Binary alloy on the ABC-stacked triangular lattice, with V₁, V₂, V₄ and V₅

The infinite ABC-stacked triangular lattice consists of the integer points (x, y, z) with x − y ≡ z mod 3, with metric R² = x² + xy + y² + 4z². Each site has an occupation n = 0 or 1, and H = Σ V nᵢnⱼ, counting each pair once, with couplings labelled by symmetry class. A solute atom has n = 1, and a host atom n = 0.

class | R² | example | pairs per site
1 | 3 | (0,0,0) to (1,1,0) | 3
2 | 5 | (0,0,0) to (1,0,1) | 3
4 | 9 | (0,0,0) to (3,0,0) | 3
5 | 11 | (0,0,0) to (2,1,1) | 6

Bound the least energy per site E₀ at each concentration θ from 0 to 1/2, for (V₁, V₂, V₄, V₅) = (3, 3, 1, 1), (5, 3, −1, −1), (5, 1, −1, 1), (12, −3, −4, 5), (6, 2, 3, −5) and (8, 5, 1, −2).

With spatial averages θ = ⟨n⟩ and P = ⟨nᵢnⱼ⟩, the energy per site is E = 3V₁P₁ + 3V₂P₂ + 3V₄P₄ + 6V₅P₅. An inequality that holds in every state of a small cluster can be averaged over all the cluster's symmetry images. That makes it a linear constraint on these moments in any configuration, periodic or not. Below, a, b, c, … are the values on a cluster's sites, in order, and brackets give the classes of their pairs. Coexisting domains of two structures attain the chord between their points (θ, E). Kanamori's method proves a chord to be E₀ by writing E minus the chord as a sum of nonnegative terms.

For (3, 3, 1, 1), E = 9P₁ + 9P₂ + 3P₄ + 6P₅. A search of periodic cells suggests these structures, with moments (θ, P₁, P₂, P₄, P₅):
I: the pure host; (0, 0, 0, 0, 0); E = 0
II: solute atoms only at (0,0,0), with periods (2,0,−1), (2,−2,1), (0,2,1) (4-site cell, space group R-3m); (1/4, 0, 0, 0, 0); E = 0
III: solute atoms only where y ≡ 0 mod 2 (2-site cell, space group P2/m); (1/2, 1/6, 1/6, 1/6, 1/6); E = 9/2

Chord I–II is exact, as E = 9P₁ + 9P₂ + 3P₄ + 6P₅ ≥ 0.
On the tetrahedron a (0,0,0), b (0,3,0), c (1,0,1), d (−1,1,1) [cd in class 1; ac, ad in 2; ab in 4; bc, bd in 5], the integer N = a+b+c+d has ⟨N⟩ = 4θ and ⟨N²⟩ = 4θ + 2P₁ + 4P₂ + 2P₄ + 4P₅, so (N−1)(N−2) ≥ 0 gives L₁ = 1 − 4θ + P₁ + 2P₂ + P₄ + 2P₅ ≥ 0.
On the centred triangle a (0,0,0), b (3,0,0), c (1,1,0), d (0,3,0) [ac, bc, cd in 1; ab, ad, bd in 4], N = a+b+c+d has ⟨N⟩ = 4θ and ⟨N²⟩ = 4θ + 6P₁ + 6P₄, so (N−1)(N−2) ≥ 0 gives L₂ = 1 − 4θ + 3P₁ + 3P₄ ≥ 0.
On the tetrahedron a (0,0,0), b (1,1,0), c (−1,2,0), d (0,−1,1) [ab, ac, bc in 1; ad in 2; bd, cd in 5], N = a+b+c+d has ⟨N⟩ = 4θ and ⟨N²⟩ = 4θ + 6P₁ + 2P₂ + 4P₅, so (N−1)(N−2) ≥ 0 gives L₃ = 1 − 4θ + 3P₁ + P₂ + 2P₅ ≥ 0.
On the tetrahedron a (2,−1,0), b (0,0,0), c (1,1,0), d (1,0,1) [ab, ac, bc in 1; ad, bd, cd in 2], N = a+b+c+d has ⟨N⟩ = 4θ and ⟨N²⟩ = 4θ + 6P₁ + 6P₂, so (N−1)(N−2) ≥ 0 gives L₄ = 1 − 4θ + 3P₁ + 3P₂ ≥ 0.
Chord II–III is exact, as E − (18θ − 9/2) = (9/4)L₁ + (1/4)L₂ + (3/4)L₃ + (5/4)L₄ ≥ 0.

The formation energies E − 27θ are −27/4 (II) and −9 (III). A linear program at fixed θ also bounds E₀, starting from the range that the one-site moment leaves each term alone (Fréchet's inequalities). The table gives its bound at the θ of II and III as larger clusters are admitted, and the worst gap there, relative to the 9/4 by which III beats a random arrangement with the same θ, which has E = 27/4.

θ | 1/4 | 1/2 | gap
each term alone (Fréchet) | 0 | 0 | 200%
plus L on ≤ 4 sites | 0 | 9/2 | 0

For (5, 3, −1, −1), E = 15P₁ + 9P₂ − 3P₄ − 6P₅. The candidates are:
I: θ = 0, E = 0
IV: solute atoms only where y + 2z ≡ 0 mod 4 (4-site cell, space group C2/m); (1/4, 0, 0, 1/12, 1/12); E = −3/4
V: solute atoms only where y ≡ 0 mod 3 (3-site cell, space group C2/m); (1/3, 0, 1/9, 1/3, 1/9); E = −2/3
VI: solute atoms only where y + 2z ≡ 0, 1 mod 4 (4-site cell, space group C2/c); (1/2, 1/6, 1/6, 1/3, 1/3); E = 1

On the sites of L₁, N = a−b+c+d has ⟨N⟩ = 2θ and ⟨N²⟩ = 4θ + 2P₁ + 4P₂ − 2P₄ − 4P₅, so N(N−1) ≥ 0 gives L₅ = θ + P₁ + 2P₂ − P₄ − 2P₅ ≥ 0.
Chord I–IV is exact, as E + 3θ = 3L₅ + 12P₁ + 3P₂ ≥ 0.
Chord IV–V is exact, as E − (θ − 1) = L₄ + 3L₅ + 9P₁ ≥ 0.
On (2,−1,0), (0,0,0), (1,1,0) [all pairs in class 1], (a+b+c−1)(a+b+c−2) ≥ 0 gives L₆ = 1 − 3θ + 3P₁ ≥ 0.
Chord V–VI is exact, as E − (10θ − 4) = L₄ + 3L₅ + 3L₆ ≥ 0.
The formation energies E − 15θ are −9/2 (IV), −17/3 (V) and −13/2 (VI). At θ = 1/2 the linear program's bound, with Fréchet's inequalities always kept, drops from 1 to 5/8 without L₄, −1/2 without L₅ and −1/2 without L₆. No other single L matters there.

For (5, 1, −1, 1), E = 15P₁ + 3P₂ − 3P₄ + 6P₅. The candidates are:
I: θ = 0, E = 0
VII: solute atoms only where 2x + z ≡ 0 mod 6 (6-site cell, space group C2/m); (1/6, 0, 0, 1/6, 0); E = −1/2
V: θ = 1/3, E = 0
VIII: solute atoms only where 2x + z ≡ 0, 1, 3 mod 6 (6-site cell, space group C2); (1/2, 1/6, 2/9, 1/2, 2/9); E = 3

On (0,0,0), (3,0,0) [in class 4], L₇ = ⟨b(1−a)⟩ = θ − P₄ ≥ 0.
Chord I–VII is exact, as E + 3θ = 3L₇ + 15P₁ + 3P₂ + 6P₅ ≥ 0.
On a (0,0,0), b (1,1,0), c (−1,2,0), d (0,3,0), e (1,0,1), f (−1,1,1), g (0,2,1), add these lines, whose means follow the arrows:
  2a − (b + c + d + e + f + g) → −4θ
  3(ef + eg + fg) + bc + bd + cd → 12P₁
  3dg + be + bg + cf + cg − 2(ae + af) → 3P₂
  −2ad → −2P₄
  3(de + df) → 6P₅
  bf + ce − 2ag → 0, in a further class 3, with R² = 8
Over 2⁷ states the least sum is −1, so L₈ = 1 − 4θ + 12P₁ + 3P₂ − 2P₄ + 6P₅ ≥ 0.
Chord VII–V is exact, as E − (3θ − 1) = L₇ + L₈ + 3P₁ ≥ 0.
On the sites of L₈, add:
  4a − 2(b + c) − 4(d + e + f + g) → −16θ
  3(ef + eg + fg) + bc + bd + cd → 12P₁
  3dg + be + bg + cf + cg − 2(ae + af) → 3P₂
  −2ad → −2P₄
  3(de + df) → 6P₅
  bf + ce − 2ag → 0, in class 3
Over 2⁷ states the least sum is −5, so L₉ = 5 − 16θ + 12P₁ + 3P₂ − 2P₄ + 6P₅ ≥ 0.
Chord V–VIII is exact, as E − (18θ − 6) = L₆ + L₇ + L₉ ≥ 0.
The formation energies E − 21θ are −4 (VII), −7 (V) and −15/2 (VIII).

For (12, −3, −4, 5), E = 36P₁ − 9P₂ − 12P₄ + 30P₅. The candidates are:
I: θ = 0, E = 0
VII: θ = 1/6, E = −2
V: θ = 1/3, E = −5/3
IX: solute atoms only where y ≡ 0, 1 mod 4 (4-site cell, space group P2/c); (1/2, 1/6, 1/3, 1/3, 1/6); E = 4

On the sites of L₁, N = b+c+d−a has ⟨N⟩ = 2θ and ⟨N²⟩ = 4θ + 2P₁ − 4P₂ − 2P₄ + 4P₅, so N(N−1) ≥ 0 gives L₁₀ = θ + P₁ − 2P₂ − P₄ + 2P₅ ≥ 0.
Chord I–VII is exact, as E + 12θ = (15/2)L₇ + (9/2)L₁₀ + (63/2)P₁ + 21P₅ ≥ 0.
On a (0,0,0), b (3,0,0), c (1,1,0), d (−1,2,0), e (2,2,0), f (0,3,0), g (1,0,1), k (2,1,1), l (0,2,1), m (1,3,1), add:
  −(c + d + k + l) → −4θ
  ad + bc + cd + ce + cf + ef + kl + km + lm → 9P₁
  cg + ck + cl + dl − (em + fm) → 2P₂
  −(ab + gm) → −2P₄
  ak + bl + bm + dk + dm + eg + fg → 7P₅
Over 2¹⁰ states the least sum is −1, so L₁₁ = 1 − 4θ + 9P₁ + 2P₂ − 2P₄ + 7P₅ ≥ 0.
Chord VII–V is exact, as E − (2θ − 7/3) = (1/2)L₇ + (41/6)L₁₀ + (7/3)L₁₁ + (49/6)P₁ ≥ 0.
On a (2,−1,0), b (0,0,0), c (3,0,0), d (1,1,0), e (−1,2,0), f (2,2,0), g (0,3,0), k (1,0,1), l (1,3,1), add:
  2l + a + b − 2(c + e + f + g + k) − 4d → −10θ
  3fg + 2(cd + de + df + dg) + ab → 12P₁
  2dk − (ak + bk) − 2(fl + gl) → −4P₂
  −(af + bg) − 2kl → −4P₄
  3(fk + gk) + 2(cl + el) → 10P₅
  2ce − (ag + bf) → 0, in a further class 6, with R² = 12
Over 2⁹ states the least sum is −4, so L₁₂ = 2 − 5θ + 6P₁ − 2P₂ − 2P₄ + 5P₅ ≥ 0.
On a (2,−1,0), b (0,0,0), c (3,0,0), d (1,1,0), e (−1,2,0), f (2,2,0), g (0,3,0), k (3,−1,1), l (1,0,1), m (−1,1,1), o (2,1,1), p (0,2,1), r (1,3,1), add:
  k + m + r − 3(a + b + c + e + f + g) − 5(l + o + p) − 12d → −42θ
  3(ac + ad + bd + be + cd + de + df + dg + fg) + kl + ko + lm + lo + lp + mp + op + or + pr → 36P₁
  3(dl + do + dp) − 2(ak + bm + ck + em + fr + gr) → −3P₂
  −(ae + af + bc + bg + cg + ef) − 2(kp + lr + mo) → −12P₄
  3(ap + bo + cp + eo + fl + gl) + 2(am + bk + cr + er + fk + gm) → 30P₅
Over 2¹³ states the least sum is −15, so L₁₃ = 5 − 14θ + 12P₁ − P₂ − 4P₄ + 10P₅ ≥ 0.
Chord V–IX is exact, as E − (34θ − 13) = 4L₁₂ + L₁₃ ≥ 0.
The formation energies E − 45θ are −19/2 (VII), −50/3 (V) and −37/2 (IX). At θ = 1/2 the linear program's bound drops from 4 to 35/9 without L₁₂ and 24/7 without L₁₃. No other single L matters there.

For (6, 2, 3, −5), E = 18P₁ + 6P₂ + 9P₄ − 30P₅. The candidates are:
I: θ = 0, E = 0
X: solute atoms only where 7x + 2y − z ≡ 0 mod 18 (6-site cell, space group P-1); (1/6, 0, 0, 0, 1/12); E = −5/2
XI: solute atoms only where 4x + 2y − z ≡ 0 mod 9 (3-site cell, space group C2/m); (1/3, 1/9, 0, 0, 2/9); E = −14/3
XII: solute atoms only where 7x + 2y − z ≡ 0, 3, 9 mod 18 (6-site cell, space group P1); (1/2, 2/9, 1/6, 1/6, 13/36); E = −13/3

On (0,0,0), (−1,2,0), (2,1,1) [ab in 1; ac, bc in 5], (a+b−c)(a+b−c−1) ≥ 0 gives L₁₄ = θ + P₁ − 2P₅ ≥ 0.
Chord I–X is exact, as E + 15θ = 15L₁₄ + 3P₁ + 6P₂ + 9P₄ ≥ 0.
On a (0,0,0), b (1,1,0), c (−1,2,0), d (0,3,0), e (1,0,1), f (−1,1,1), g (2,1,1), k (0,2,1), add:
  3(d + g) − 2(a + b + c + e + f + k) → −6θ
  5(ac + ef) + 3(cd + eg) + 2(ab + bc + ek + fk) → 24P₁
  2(ae + af + be + bk + cf + ck) → 12P₂
  3(ad + fg) → 6P₄
  −3(ag + cg + de + df) → −12P₅
  2(ak + bf + ce) − 6dg → 0, in class 3
Over 2⁸ states the least sum is −2, so L₁₅ = 1 − 3θ + 12P₁ + 6P₂ + 3P₄ − 6P₅ ≥ 0.
Chord X–XI is exact, as E − (−13θ − 1/3) = 14L₁₄ + (1/3)L₁₅ + 4P₂ + 8P₄ ≥ 0.
On (0,0,0), (3,0,0), (0,3,0) [all pairs in class 4], (a+b+c−1)(a+b+c−2) ≥ 0 gives L₁₆ = 1 − 3θ + 3P₄ ≥ 0.
On a (2,−1,0), b (0,0,0), c (3,0,0), d (1,0,1), e (0,2,1) [ab, ac, de in 1; ad, bd in 2; be, cd in 3; bc in 4; ae, ce in 5], N = a+b+c+d−e has ⟨N⟩ = 3θ and ⟨N²⟩ = 5θ + 2P₁ + 4P₂ + 2P₄ − 4P₅, so (N−1)(N−2) ≥ 0 gives L₁₇ = 1 − 2θ + P₁ + 2P₂ + P₄ − 2P₅ ≥ 0.
On a (2,−1,0), b (0,0,0), c (3,0,0), d (−1,2,0), e (2,2,0), f (0,3,0), g (3,−1,1), k (1,0,1), l (−1,1,1), m (2,1,1), o (0,2,1), p (1,3,1), r (2,0,2), s (0,1,2), t (1,2,2), add:
  3(g + l + p) − 2(a + b + c + d + e + f) − 6(k + m + o) − 8(r + s + t) → −45θ
  4(km + ko + mo) + 3(rs + rt + st) + 2(ab + ac + bd + ce + df + ef) → 33P₁
  4(kr + ks + mr + mt + os + ot) + 2(gr + ls + pt) → 30P₂
  2(ad + ae + bc + bf + cf + de + go + kp + lm) → 18P₄
  −(gs + gt + lr + lt + pr + ps) − 2(al + ao + bg + bm + co + cp + dm + dp + eg + ek + fk + fl) → −30P₅
  4(kt + ms + or) − 2(am + bo + ck + dk + eo + fm) → 0, in class 3
  2(af + be + cd) − 2(gl + gp + lp) → 0, in class 6
Over 2¹⁵ states the least sum is −18, so L₁₈ = 6 − 15θ + 11P₁ + 10P₂ + 6P₄ − 10P₅ ≥ 0.
Chord XI–XII is exact, as E − (2θ − 16/3) = 12L₁₄ + (11/6)L₁₆ + (1/2)L₁₇ + (1/2)L₁₈ ≥ 0.
The formation energies E − 3θ are −3 (X), −17/3 (XI) and −35/6 (XII). At θ = 1/2 the linear program's bound drops from −13/3 to −83/10 without L₁₄, −5 without L₁₆, −53/12 without L₁₇ and −9/2 without L₁₈. No other single L matters there.

For (8, 5, 1, −2), E = 24P₁ + 15P₂ + 3P₄ − 12P₅. The candidates are:
I: θ = 0, E = 0
X: θ = 1/6, E = −1
IV: θ = 1/4, E = −3/4
XI: θ = 1/3, E = 0
VI: θ = 1/2, E = 7/2

Chord I–X is exact, as E + 6θ = 6L₁₄ + 18P₁ + 15P₂ + 3P₄ ≥ 0.
Chord X–IV is exact, as E − (3θ − 3/2) = (3/2)L₅ + (3/2)L₁₅ + (9/2)P₁ + 3P₂ ≥ 0.
On a (2,−1,0), b (0,0,0), c (3,0,0), d (1,1,0), e (1,0,1), f (0,2,1), add:
  f − (a + b + c + d + e) → −4θ
  2(ab + ac) + ad + bd + cd → 7P₁
  ae + be + de → 3P₂
  2bc → 2P₄
  −(af + cf) → −2P₅
  ce − bf → 0, in class 3
Over 2⁶ states the least sum is −1, so L₁₉ = 1 − 4θ + 7P₁ + 3P₂ + 2P₄ − 2P₅ ≥ 0.
Chord IV–XI is exact, as E − (9θ − 3) = 3L₅ + 3L₁₉ ≥ 0.
On a cluster of 16 sites, optimized weights (not listed), checked on all 2¹⁶ states, give L₂₀ = 10 − 27θ + 35P₁ + 18P₂ + 6P₄ − 22P₅ ≥ 0.
Chord XI–VI is exact, as E − (21θ − 7) = 2L₄ + (1/2)L₁₄ + (1/2)L₂₀ ≥ 0.
The formation energies E − 30θ are −6 (X), −33/4 (IV), −10 (XI) and −23/2 (VI). At θ = 1/2 the linear program's bound drops from 7/2 to 7113/2468 without L₄ and 19/6 without L₂₀. No other single L matters there.

The searches whose results were kept took 2 s.